Local-energy lower bounds in the S sector of charges −2, −3, +3 with masses 3, 1, 12

Particles 1, 2 and 3 have charges −2, −3, +3 and masses 3, 1, 12, and move in continuous space. With ħ = 1,
H = p₁²/6 + p₂²/2 + p₃²/24 − 6/r₁ − 9/r₂ + 6/r₁₂,
where r₁ and r₂ are measured from particle 3 and p₃ = −p₁ − p₂.
The S sector has L = 0 and even parity. Its continuum starts at E∞ = −43.2, the 1s energy of the pair (1, 3), whose reduced mass is 2.4. Bound the bottom E₁ of its spectrum from below without knowing any higher level, with gaps relative to the binding energy B = E∞ − E₁.

Bounds and the final range are rounded outwards (lower ends down, upper ends up). Gaps come from the printed numbers.

Barta's inequality. Take φ = exp(−S), which needn't be normalizable. Writing ψ = φf gives ⟨H⟩ = ∫ |φ|² Σᵢ|∇ᵢf|²/(2mᵢ) + ⟨Hφ/φ⟩, so E₁ is at least the infimum of the local energy Hφ/φ = V + Σᵢ(ΔᵢS − |∇ᵢS|²)/(2mᵢ). The poles of the potential V cancel if S's slope in each distance is exactly that pair's reduced mass times its attraction, here 2.4 × 6, (12/13) × 9 and −0.75 × 6. That gives S₀ = 14.4r₁ + (108/13)r₂ − 4.5r₁₂ and, with θᵢ the angle at particle i,
Hφ/φ = −12231/130 + 21.6 cos θ₁ + (486/13) cos θ₂ − (648/65) cos θ₃.
This is least on a straight line, since a stationary triangle would need all three cosines' coefficients to share a strict sign. With particle 1, 2 or 3 in the middle it is −2295/26, −15579/130 or −3267/130, so E₁ ≥ −15579/130. Dropping the repulsion and p₃² gives −94.5, which is better. From above, 126 Hylleraas terms give E₁ ≤ −49.651, which sets the scale B ≈ 6.451.

Cubic corrections. Take S = S₀ + P/(ℓ² + r₁² + r₂²) with ℓ = 0.3, where the cubic P leaves those slopes unchanged wherever two particles meet. Hφ/φ is concave in P, so the best P solves a convex problem. Its terms were dropped one at a time, always the one least missed on a sample of triangles. The table admits them in the reverse order, and gives the best bound so far:
term added | E₁ ≥ | gap/B
r₁(r₂² − r₁₂²) | −15579/130 | 11
r₁₂² | −97.5 | 7.4
r₂³ | −84.6 | 5.4
r₁³ | −80.8 | 4.8
r₂(r₁² − r₁₂²) | −79.3 | 4.6
r₁₂³ | −75.2 | 4.0
[r₁r₂(r₁ + r₂ − r₁₂) + r₁₂(r₁² + r₂²)/2] | −69.2 | 3.0
r₂² | −67.8 | 2.8
r₁² | −67.1 | 2.7
r₁₂(r₁² − r₂²) | −67 | 2.7
With all the terms, ℓ = 0.06 gives −71.5, ℓ = 0.1 gives −69.7 and ℓ = 0.7 gives −73.1.

Certificates. Clearing denominators turns Hφ/φ − E into a polynomial of degree 11, and its Bernstein coefficients are checked to be nonnegative on boxes of size and shape that cover all triangles, however large. With P's coefficients rounded, which can cost a little,
P = 0.51r₁₂² − 3.3r₁(r₂² − r₁₂²) proves E₁ ≥ −98.7;
P = 1.1r₁₂² − 1.6r₁³ − 3r₂³ − 1.5r₁(r₂² − r₁₂²) proves E₁ ≥ −80.9;
P = 0.53r₂² + 0.99r₁₂² − 8.1r₁³ − 7r₂³ − 3.7r₁₂³ − 5.5r₁(r₂² − r₁₂²) − 5.1r₂(r₁² − r₁₂²) + 6.1[r₁r₂(r₁ + r₂ − r₁₂) + r₁₂(r₁² + r₂²)/2] proves E₁ ≥ −67.9. On a few triangles, the local energy of S₀ compares as follows with that for the last P, whose three parts use the unrounded slopes:
r₁, r₂, r₁₂ | Hφ/φ for S₀ | S's three slopes | V | terms linear in S | quadratic term | Hφ/φ
0.1, 0.2, 0.2 | −58 | 13.4, 5.57, −0.139 | −75 | 72 | −55 | −58
0.1, 0.5, 0.4 | −88 | 14.3, 1.10, 1.17 | −63 | 62 | −41 | −42
0.1, 0.5, 0.6 | −25 | 15.5, 2.53, −0.500 | −68 | 66 | −47 | −49
0.2, 0.1, 0.1 | −120 | 9.35, 8.32, −1.36 | −60 | 95 | −70 | −35
0.2, 1, 1 | −56 | 15.3, 1.20, 0.130 | −33 | 32 | −50 | −51
0.4, 0.5, 0.1 | −88 | 11.1, 4.15, −2.37 | 27.0 | −7.8 | −41.6 | −22.4
0.5, 0.2, 0.4 | −92 | 5.67, 8.82, 1.57 | −42 | 54 | −52 | −40
0.6, 0.8, 1 | −51 | 11.2, 2.99, 0.786 | −15 | 5 | −35 | −45

What holds the cubic bound down at ℓ = 0.3. The dual optimum (uncertified) is a distribution over the triangles where Hφ/φ is least. Each row merges nearby triangles and shows the heaviest:
weight | r₁, r₂, r₁₂
53% | 0.181, 0.226, 0.349
15% | ≈ 0, 0.204, 0.204 (flat)
14% | 0.0677, 0.0677, ≈ 0 (flat)
10% | infinitely large, as 1.00 : 1.00 : ≈ 0 (flat)
6% | infinitely large, as 1.00 : ≈ 0 : 1.00 (flat)
2% | 0.179, ≈ 0, 0.179 (flat)
< 1% | all others

Higher degrees. Take S = S₀ + P/(ℓ² + r₁² + r₂²)ⁿ, with P of degree 2n + 1 and ℓ from a coarse scan:
n | coefficients | ℓ | E₁ ≥ | gap/B | seconds
1 | 10 | 0.3 | −67 | 2.7 | 0.7
2 | 40 | 0.2 | −51.96 | 0.36 | 3
3 | 98 | 0.2 | −50.041 | 0.060 | 30
So −50.041 ≤ E₁ ≤ −49.651. The binding energy lies between 6.451 and 6.841.